Closed-form bounds for a C₁₂H₈ hydrocarbon with one square and two hexagons in the Hubbard model

The molecule is C₁₂H₈, with the SMILES C1=Cc2c1ccc1ccccc21. Its 12 carbons, numbered in that order, have one π orbital each, and the 14 bonds are 1–2–…–12, 1–4, 3–12 and 7–12. The Hamiltonian is H = −t Σ hᵢⱼ + U Σ nᵢ↑nᵢ↓, where hᵢⱼ = Σσ (c†ᵢσ cⱼσ + h.c.) hops along a bond. Here t = 1 and U = 12, so energies are in units of t.

We bracket E₀, the lowest energy of this finite lattice model with 12 π electrons, from the bond graph and its spectrum. Working figures are rounded, while bounds come from interval arithmetic.

Bounds are rounded outwards (lower ones down, upper ones up), and working figures to the nearest. Gaps and percentages come from the printed bounds, and a percentage after “at least” is rounded down.

The graph is bipartite, with the six atoms 1, 3, 5, 7, 9 and 11 on one sublattice and six on the other, so by Lieb's theorem the ground state has spin 0. Its adjacency matrix A has no zero eigenvalues, and the eigenvalues are ±x, where y = x² solves y⁶ − 14y⁵ + 69y⁴ − 149y³ + 142y² − 49y + 1 = 0. So x = 2.47270, 1.93781, 1.44141, 1.12941, 0.86931 and 0.14747. Dropping the repulsion gives E₀ ≥ −2Σx ≥ −15.997.

At half filling the repulsion equals 6Σ(nᵢ − 1)². Give each atom all of its repulsion and half of each hop. Its d neighbours act as one orbital with hopping √d/2, so that star's lowest energy is 3 − √(9 + d). With eight of degree 2 and four of degree 3, E₀ ≥ −8×0.3167 − 4×0.4642 = −4.3904.

Langer and Mattis's bound splits H − 36 by spin, into two copies of Tσ + 3Σsᵢ(nᵢσ − ½), where Tσ is one spin's hopping and sᵢ = 2nᵢ,−σ − 1 = ±1 is conserved. With s the diagonal matrix of those signs, each is at least −½tr√(A² + 9 − 3(As + sA)). Changing sign on one sublattice reverses only the last term, so by concavity it can be dropped:
E₀ ≥ 36 − tr√(A² + 9) ≈ 36 − 2(3.8877 + 3.5714 + 3.3283 + 3.2056 + 3.1234 + 3.0036) = −4.2400, and the certified bound is E₀ ≥ −4.241.

Counting closed walks avoids the eigenvalues. From tr A² = 28, Jensen's inequality gives E₀ ≥ 36 − 12√(7/3 + 9) ≥ −4.399. The graph has 14 bonds, 20 two-bond paths, 29 three-bond paths, four three-armed stars, one 4-cycle, two tailed 4-cycles and two 6-cycles, so tr A⁴ = 2×14 + 4×20 + 8×1 = 116 and tr A⁶ = 2×14 + 12×20 + 6×29 + 12×4 + 48×1 + 12×2 + 12×2 = 586. The Gauss rule with these moments of y = x² has nodes at the roots of 76y² − 473y + 369, 0.915 and 5.309, with weights 8.126 and 3.874. It can only overestimate √(y + 9), whose fourth derivative is negative, so E₀ ≥ −4.242, which recovers 99% of the 0.158 that Jensen lost.

For upper bounds, let the two spins fill the negative levels of −A with opposite staggered potentials ±Δ. At Δ = 5.8, with ω = √(x² + Δ²), each eigenvalue ±x contributes −x²/ω to the hopping energy and Δ/ω to the total staggered moment.

x | eigenvalues | ω | x²/ω | Δ/ω
2.47270 | 2 | 6.30510 | 0.96973 | 0.91989
1.93781 | 2 | 6.11515 | 0.61407 | 0.94846
1.44141 | 2 | 5.97643 | 0.34764 | 0.97048
1.12941 | 2 | 5.90894 | 0.21587 | 0.98156
0.86931 | 2 | 5.86478 | 0.12885 | 0.98895
0.14747 | 2 | 5.80187 | 0.00375 | 0.99968

The hopping energy is −4.55982, and the moment per atom is m = 0.968170. Each atom's double occupancy is (1 − mᵢ²)/4, and uneven moments only lower the total, so this spin-density wave's repulsion is at most 36(1 − m²) ≈ 2.25529, and E₀ ≤ −2.304.

A product of singlets puts the six-electron ground state on the hexagon {3, 4, 5, 6, 7, 12} (at most −1.3998) and the two-electron one on 1–2, 8–9 and 10–11 (6 − √40 = −0.3246 each). The other five bonds average to zero, so E₀ ≤ −2.373.

With the product of singlets, −4.241 ≤ E₀ ≤ −2.373, a gap of 79% of that state's binding energy from separate atoms. A Lanczos vector over 853,776 determinants reaches −3.042, so at least 35% of that gap is on the upper side. The ground state is also a trial state at any other U′, with energy E₀ + (U′ − 12)D, where D = Σ⟨nᵢ↑nᵢ↓⟩. Langer and Mattis's bound is −6.728 at U′ = 6.5 and −1.960 at U′ = 28, so (−1.960 + 3.042)/16 ≤ D ≤ (−3.042 + 6.728)/5.5. The mean double occupancy D/12 therefore lies between 0.005 and 0.056.